Two bosons in a double well, in one dimension

Two bosons (ħ = m = 1) move in the continuum on the whole line, in the potential v(x) = −3.5 exp(−(x + 1)²) − 3 exp(−(x − 1)²). They have the softened dipolar repulsion w(r) = 1/(r² + 0.5625)^(3/2). E is the lowest level, and E′ the second level.

Bounds, including those on v, orbital energies and Onsager's cost, are rounded outwards (lower ones down, upper ones up). Gaps come from the printed numbers.

Cutting the line at ±8 with Neumann conditions can only lower E, and v ≥ −0.001 outside. With one or two particles out there, their repulsion dropped and the rest bounded as below, the energy is at least −2.686 − 0.001 = −2.687 or −2 × 0.001 = −0.002. So a lower bound for |x| < 8 holds on the whole line, up to −2.687.

Inside the cuts, orbitals 1 to 4 have energies of at least −2.686, −2.013, −0.802, −0.059. Dropping w gives E ≥ −2 × 2.686 = −5.372.

Onsager: w is positive definite, so the two particles with countercharges 0.7 and 0.6 at −1 and 1 have energy ≥ 0, self-terms included. In place of their repulsion, v gains 0.7w(|x + 1|) + 0.6w(|x − 1|), at a cost of ½(2 + 0.7² + 0.6²)w(0) + 0.42w(2) ≤ 3.421. The new levels inside the cuts give E ≥ −2 × 1.568 − 3.421 = −6.557, worse than dropping w.

A preliminary trial state gives E ≤ −4.67. Bazley's inequality w ≥ P[P(w + c)⁻¹P]⁻¹P − c holds for any projection P and shift c > 0. If P keeps the orbital products with energy under the cutoff −4.67 + c, all others stay at or above −4.67, and a finite matrix gives the bound. For the orbitals (1,1) alone, ⟨w⟩ ≈ 1.027 would become 1/0.8788 − 0.5 ≈ 0.638 at c = 0.5. The cutoff −4.17 keeps (1,1) and (1,2), where 1/(w + 0.5) ≈ [[0.879, −0.186], [−0.186, 0.887]]. From unrounded entries and orbital energies, H becomes [[−4.681, 0.250], [0.250, −4.019]], which gives −4.765. The best trial state's main configurations in the first eight orbitals have these uncertified weights.
orbitals | energy | in that matrix's lowest state | in the best trial state
(1,1) | −2 × 2.686 = −5.372 | 0.8990 | 0.7620
(1,2) | −2.686 − 2.013 = −4.699 | 0.1010 | 0.1111
(2,2) | −2 × 2.013 = −4.026 | left out | 0.0935
(1,3) | −2.686 − 0.802 = −3.488 | left out | 0.0281
(3,3) | −2 × 0.802 = −1.604 | left out | 0.0017
(2,3) | −2.013 − 0.802 = −2.815 | left out | 0.0010
(2,4) | −2.013 − 0.059 = −2.072 | left out | 0.0007
all others | – | under 0.0005 | 0.0019

Rayleigh–Ritz with walls at ±8 gives upper bounds, and gaps are relative to w's effect, 0.700.
c | cutoff | Neumann states | lower | upper | gap | time
0.5 | −4.17 | 2 | −4.77 | −4.43 | 49% | 50 ms
2 | −2.67 | 6 | −4.683 | −4.656 | 3.9% | 50 ms
3 | −1.67 | 16 | −4.677 | −4.660 | 2.4% | 50 ms
5 | 0.33 | 42 | −4.6732 | −4.6697 | 0.50% | 60 ms
10 | 5.33 | 154 | −4.67220 | −4.67169 | 0.073% | 0.11 s
30 | 25.33 | 579 | −4.6720650 | −4.6720576 | 0.0011% | 0.62 s
With fewer states, Neumann cuts at ±2 give −4.985 inside and −4.088 outside, and walls there give −4.362. Neumann cuts at ±3 give −4.680 inside and −2.753 outside, and walls there give −4.664. Altogether −4.6720650 ≤ E ≤ −4.6720576.

The same method encloses the other states.
state | bound without w (inside the cuts) | main orbitals and weight | lower | upper | minus E
second level | −4.699 | (1,2), 74% | −3.777641 | −3.777610 | [0.8944166, 0.8944550]
third level | −4.026 | (2,2), 74% | −3.197309 | −3.197277 | [1.4747486, 1.4747880]

Other repulsions give:
w | E | E′ − E
0.1/(r² + 0.5625)^(3/2) | [−5.27239, −5.27238] | [0.67596, 0.67598]
0.25/(r² + 0.5625)^(3/2) | [−5.13610, −5.13608] | [0.68783, 0.68787]
0.5/(r² + 0.5625)^(3/2) | [−4.94387, −4.94385] | [0.73168, 0.73173]
1.5/(r² + 0.5625)^(3/2) | [−4.49630, −4.49628] | [1.07547, 1.07552]